A wire network of eight cells at flux 3/10 per square

1 1 · · ·
2 3 4 4 ·
2 5 6 7 7
8 8 8 8 ·

Equal digits mark the unit squares of one cell, and thin wires follow the cells' outlines. With f = 3/10 flux quanta per square, bound the lowest eigenvalue λ of (−i d/ds − a)², where a is the vector potential along a wire and junctions are Kirchhoff. In a superconductor, λ sets the Little–Parks shift of Tc.

Bounds are rounded outwards (lower ones down, upper ones up). Percentages come from the printed bounds.

From the picture's lower left corner, the junctions are at A(0, 3), B(1, 3), C(2, 3), D(1, 2), E(2, 2), F(3, 2), G(4, 2), H(0, 1), I(1, 1), J(2, 1), K(3, 1), L(4, 1). A ring of length P whose flux is δ from an integer costs at least (2πδ/P)². Share out each wire's kinetic energy among rings:

cells enclosed | wires | P | flux | level | share | share×level ≥
1 | AB AC BC | 6 | 3/5 | 4π²/225 | 1/3 | 0.0584
2 | AB AH BD DI HI | 6 | 3/5 | 4π²/225 | 1/3 | 0.0584
3 | BC BD CE DE | 4 | 3/10 | 9π²/400 | 1/6 | 0.0370
4 | CE CG EF FG | 6 | 3/5 | 4π²/225 | 1/6 | 0.0292
7 | FG FK GL KL | 6 | 3/5 | 4π²/225 | 1/6 | 0.0292
5, 6 | DE DI EF FK IJ JK | 6 | 3/5 | 4π²/225 | 1/6 | 0.0292
5, 8 | DE DI EJ HI HL JK KL | 12 | 3/2 | π²/144 | 1/3 | 0.0228
6, 8 | EF EJ FK HI HL IJ KL | 12 | 3/2 | π²/144 | 1/3 | 0.0228
4, 6, 7 | CE CG EJ GL JK KL | 10 | 3/2 | π²/100 | 1/6 | 0.0164
1, 3, 5, 6 | AB AC BD CE DI EF FK IJ JK | 12 | 3/2 | π²/144 | 1/6 | 0.0114
1, 2, 3, 4, 5, 6, 7, 8 | AC AH CG GL HL | 18 | 9/2 | π²/324 | 1/3 | 0.0101

No wire's shares may exceed 1 in all, and each wire collects share×level from every ring through it. The phase θ is for later.

wire | cells beside it | ℓ | θ = 2πf∫x dy | share used | cost per probability
AB | 1, 2 | 1 | 0 | 5/6 | 0.0584 + 0.0584 + 0.0114 = 0.1282
AC | 1 | 4 | −6π/5 | 5/6 | 0.0584 + 0.0114 + 0.0101 = 0.0799
AH | 2 | 2 | 0 | 2/3 | 0.0584 + 0.0101 = 0.0685
BC | 1, 3 | 1 | 0 | 1/2 | 0.0584 + 0.0370 = 0.0954
BD | 2, 3 | 1 | −3π/5 | 2/3 | 0.0584 + 0.0370 + 0.0114 = 0.1068
CE | 3, 4 | 1 | −6π/5 | 2/3 | 0.0370 + 0.0292 + 0.0164 + 0.0114 = 0.0940
CG | 4 | 3 | −12π/5 | 2/3 | 0.0292 + 0.0164 + 0.0101 = 0.0557
DE | 3, 5 | 1 | 0 | 2/3 | 0.0370 + 0.0292 + 0.0228 = 0.0890
DI | 2, 5 | 1 | −3π/5 | 1 | 0.0584 + 0.0292 + 0.0228 + 0.0114 = 0.1218
EF | 4, 6 | 1 | 0 | 5/6 | 0.0292 + 0.0292 + 0.0228 + 0.0114 = 0.0926
EJ | 5, 6 | 1 | −6π/5 | 5/6 | 0.0228 + 0.0228 + 0.0164 = 0.0620
FG | 4, 7 | 1 | 0 | 1/3 | 0.0292 + 0.0292 = 0.0584
FK | 6, 7 | 1 | −9π/5 | 5/6 | 0.0292 + 0.0292 + 0.0228 + 0.0114 = 0.0926
GL | 7 | 3 | −3π | 2/3 | 0.0292 + 0.0164 + 0.0101 = 0.0557
HI | 2, 8 | 1 | 0 | 1 | 0.0584 + 0.0228 + 0.0228 = 0.1040
HL | 8 | 6 | 12π/5 | 1 | 0.0228 + 0.0228 + 0.0101 = 0.0557
IJ | 5, 8 | 1 | 0 | 2/3 | 0.0292 + 0.0228 + 0.0114 = 0.0634
JK | 6, 8 | 1 | 0 | 5/6 | 0.0292 + 0.0228 + 0.0164 + 0.0114 = 0.0798
KL | 7, 8 | 1 | 0 | 1 | 0.0292 + 0.0228 + 0.0228 + 0.0164 = 0.0912

The cheapest wire bounds the whole, so λ ≥ 0.0557, set by CG, GL and HL. From above, London's trial state has constant modulus. If its phase winds (1, 1, 0, 1, 0, 0, 1, 1) times around the cells, its loop currents 2πj obey Kirchhoff's equations, with lengths as resistances and winding − flux as the source:

6j₁ − j₂ − j₃ = 1 − 3/5
−j₁ + 6j₂ − j₃ − j₅ − j₈ = 1 − 3/5
−j₁ − j₂ + 4j₃ − j₄ − j₅ = −3/10
−j₃ + 6j₄ − j₆ − j₇ = 1 − 3/5
−j₂ − j₃ + 4j₅ − j₆ − j₈ = −3/10
−j₄ − j₅ + 4j₆ − j₇ − j₈ = −3/10
−j₄ − j₆ + 6j₇ − j₈ = 1 − 3/5
−j₂ − j₅ − j₆ − j₇ + 10j₈ = 1 − 6/5

Thus j ≈ (0.06382, 0.04445, −0.06156, 0.05232, −0.10684, −0.08155, 0.05701, −0.02869), and Σj×(right side) ≈ 0.16776. Times 4π², over the total length 32, this gives λ ≤ 0.2070. The windings (0, 1, 0, 1, 0, 0, 1, 1) give the next-lowest value, 0.2811.

Solving on each wire gives an exact count. The levels below k² number Σ⌊kℓ/π⌋ plus the negative pivots of the Hermitian matrix with diagonal Σ cot kℓ and off-diagonals −Σexp(iθ)/sin kℓ.

Here every kℓ is below π, so only the pivots count.

k | pivots, A to L | count
0.3398 | 4.28, 6.38, 5.30, 6.82, 8.32, 7.40, 2.65, 2.68, 4.13, 5.13, 5.22, 0.0022 | 0
0.3399 | 4.28, 6.38, 5.30, 6.82, 8.31, 7.40, 2.65, 2.68, 4.13, 5.13, 5.22, −0.0020 | 1

The count gives 0.115464 ≤ λ ≤ 0.115533. The rings reach 48% of that upper bound, and London's exceeds it by 79%.

The three methods at this and other fields:

flux f | rings' bound, best shares | λ | London's bound | windings
1/16 | 0.0407 | 0.0614 to 0.0615 | 0.0674 | (0, 0, 0, 0, 0, 0, 0, 0)
1/8 | 0.0612 | 0.111 to 0.112 | 0.159 | (0, 0, 0, 0, 0, 0, 0, 1)
3/16 | 0.0503 | 0.111 to 0.112 | 0.213 | (0, 1, 0, 1, 0, 0, 0, 1)
1/4 | 0.0591 | 0.113 to 0.114 | 0.246 | (0, 1, 0, 1, 0, 0, 1, 1)
3/10 | 0.0578 | 0.115464 to 0.115533 | 0.207 | (1, 1, 0, 1, 0, 0, 1, 1)
3/8 | 0.0636 | 0.107 to 0.108 | 0.213 | (1, 1, 0, 1, 0, 0, 1, 2)
1/2 | 0.0592 | 0.0900 to 0.0901 | 0.200 | (1, 1, 0, 1, 1, 0, 1, 2)